Ground-state bootstrap of a soft mode with two components

On the whole of ℝ², with ħ = 1, H = ½(p_x² + p_y²) + V and
  V = −0.5(x² + y²) − 0.25(x² + y²)² − x²y² + 0.25(x² + y²)³.
Bound the ground energy E₀ on both sides.

Bounds, including derived ones, are rounded outwards (lower ones down, upper ones up). Widths and growth factors come from the printed numbers, and keep two significant digits.

Expanded, V = 0.25x⁶ + 0.75x⁴y² + 0.75x²y⁴ + 0.25y⁶ − 0.25x⁴ − 1.5x²y² − 0.25y⁴ − 0.5x² − 0.5y². The ground state is invariant under y → −y, x → −x and (x, y) → (y, x). The partial derivatives of V are
  V_x = 1.5x⁵ + 3x³y² + 1.5xy⁴ − x³ − 3xy² − x
  V_y = 1.5x⁴y + 3x²y³ + 1.5y⁵ − 3x²y − y³ − y
Stationarity, ⟨[H, O]⟩ = 0, gives
  O = xp_x: ⟨p_x²⟩ = 1.5⟨x⁶⟩ + 3⟨x⁴y²⟩ + 1.5⟨x²y⁴⟩ − ⟨x⁴⟩ − 3⟨x²y²⟩ − ⟨x²⟩
So E₀ = ⟨ε⟩, with ε = x⁶ + 3x⁴y² + 3x²y⁴ + y⁶ − 0.75x⁴ − 4.5x²y² − 0.75y⁴ − x² − y².

Every state has ⟨O†O⟩ ≥ 0, and the ground state also has ⟨O†[H, O]⟩ ≥ 0, as O cannot lower its energy. For O = ∂_x + W, with a polynomial W, these are ⟨P⟩ ≥ 0 and ⟨N⟩ ≥ 0, where
  P = xV_x + W² − W_x, N = ½V_xx − 2WV_x + 0.5|∇W|², and likewise in the other variables.

From below:
  O = ∂_x + 0.2x + 0.6x³ + 0.2xy²: P₁ = 1.86x⁶ + 3.24x⁴y² + 1.54x²y⁴ − 0.76x⁴ − 2.92x²y² − 2.76x² − 0.2y² − 0.2
  O = ∂_y + 0.2y + 0.2x²y + 0.6y³: P₂ = 1.54x⁴y² + 3.24x²y⁴ + 1.86y⁶ − 2.92x²y² − 0.76y⁴ − 0.2x² − 2.76y² − 0.2
  ε − 0.5P₁ − 0.5P₂ = 0.07x⁶ + 0.61x⁴y² + 0.61x²y⁴ + 0.07y⁶ − 0.37x⁴ − 1.58x²y² − 0.37y⁴ + 0.48x² + 0.48y² + 0.2
This equals 0.167 + Σ vᵀGv, where the positive pivots of G's Gaussian elimination show that it is a sum of squares:
  v = (y², x², 1), G = [0.006, 0.0058, −0.013; 0.0058, 0.006, −0.013; −0.013, −0.013, 0.033], pivots ≈ 0.0060, 3.9×10⁻⁴, 0.0044
  v = (xy², x³, x), G = [0.3146, 0.14775, −0.3979; 0.14775, 0.07, −0.188; −0.3979, −0.188, 0.506], pivots ≈ 0.31, 6.1×10⁻⁴, 6.6×10⁻⁴
  v = (y³, x²y, y), G = [0.07, 0.1477, −0.188; 0.1477, 0.3145, −0.3979; −0.188, −0.3979, 0.506], pivots ≈ 0.070, 0.0029, 5.6×10⁻⁴
Hence E₀ ≥ 0.167.

From above:
  O = ∂_x + 3x: N₃ = −9x⁶ − 18x⁴y² − 9x²y⁴ + 9.75x⁴ + 22.5x²y² + 0.75y⁴ + 4.5x² − 1.5y² + 4
  O = ∂_y + 3y: N₄ = −9x⁴y² − 18x²y⁴ − 9y⁶ + 0.75x⁴ + 22.5x²y² + 9.75y⁴ − 1.5x² + 4.5y² + 4
  −ε − 0.13N₃ − 0.13N₄ = 0.17x⁶ + 0.51x⁴y² + 0.51x²y⁴ + 0.17y⁶ − 0.615x⁴ − 1.35x²y² − 0.615y⁴ + 0.61x² + 0.61y² − 1.04
This equals −1.08 + Σ vᵀGv:
  v = (y², 1), G = [0.015, −0.0135; −0.0135, 0.04], pivots ≈ 0.015, 0.028
  v = (xy², x³, x), G = [0.194, 0.1505, −0.327; 0.1505, 0.17, −0.3075; −0.327, −0.3075, 0.61], pivots ≈ 0.19, 0.053, 0.0044
  v = (y³, x²y, y), G = [0.17, 0.158, −0.315; 0.158, 0.209, −0.348; −0.315, −0.348, 0.637], pivots ≈ 0.17, 0.062, 0.0042
Hence E₀ ≤ 1.08.

Give weight 1 to x and y and weight 3 to each momentum. Both conditions, for all O up to a total weight, and stationarity, for products of two such O, form a semidefinite program in the moments. Its least and greatest ⟨H⟩ bound E₀, and its duals are checked exactly. The width between the bounds is relative to the zero-point energy, E₀ − min V ≈ 1.39.

constraints | free moments | lower | upper | width | seconds
⟨V⟩ with position moments only | 5 | −1.0671 | none | — | 0.03
weight 3, without ⟨O†[H, O]⟩ ≥ 0 | 5 | 0.18 | none | — | 0.03
weight 3 (12 operators) | 7 | 0.18 | 1.01 | 0.60 | 0.06
weight 4 (21 operators) | 12 | 0.234 | 0.45 | 0.16 | 0.1
weight 5 (33 operators) | 18 | 0.3132 | 0.352 | 0.028 | 0.1
weight 6 (51 operators) | 24 | 0.31958 | 0.3217 | 0.0015 | 0.2
weight 7 (75 operators) | 33 | 0.3201726 | 0.3201782 | 4.0×10⁻⁶ | 0.6
weight 8 (105 operators) | 42 | 0.32017492 | 0.32017502 | 7.2×10⁻⁸ | 0.8

Trial states give E₀ ≤ 0.341 (Hartree product) and E₀ ≤ 0.32017513 (44 oscillator states a variable). The bootstrap's upper bound passes the first at weight 6.

With constraints left out at weight 6, each bound's distance from the opposite end of the best interval, [0.32017492, 0.32017502], grows by the factor in brackets:

restriction | lower | upper
momenta appear in no product | 0.298 (×37) | 0.99 (×440)
no product of two momenta | 0.31944 (×1.2) | 0.3236 (×2.2)
no O above weight 3 mixes variables | 0.299 (×36) | 0.48 (×100)
⟨O†[H, O]⟩ ≥ 0 only to weight 5, stationarity kept | 0.3134 (×11) | 0.3233 (×2.0)
⟨O†O⟩ only to weight 5 | 0.31941 (×1.3) | 0.337 (×11)

The same constraints bound other means. The further columns are uncertified.

mean of | certified at weight 6 | a loose optimum at weight 3, without ⟨O†[H, O]⟩ ≥ 0 | Hartree product state
x² | [0.4828, 0.4855] | 0.4938 | 0.47
x²y² | [0.2052, 0.2079] | 0.31 | 0.22
x⁴ | [0.5487, 0.5523] | 0.5957 | 0.51
p_x² | [0.6272, 0.6307] | 0.58 | 0.64

The loose optimum has ⟨x⁴⟩/⟨x²⟩² = 2.44, while the true ratio is in [2.327, 2.370]. The covariance of x² and y² is in [−0.0306, −0.0251], so they are anticorrelated. O = x − 0.11x³ − 0.06xy² has zero mean, ⟨O[H, O]⟩ ≤ 0.3482 and ⟨O²⟩ ≥ 0.3516, so E₁ − E₀ ≤ 0.991 (diagonalization gives 0.985).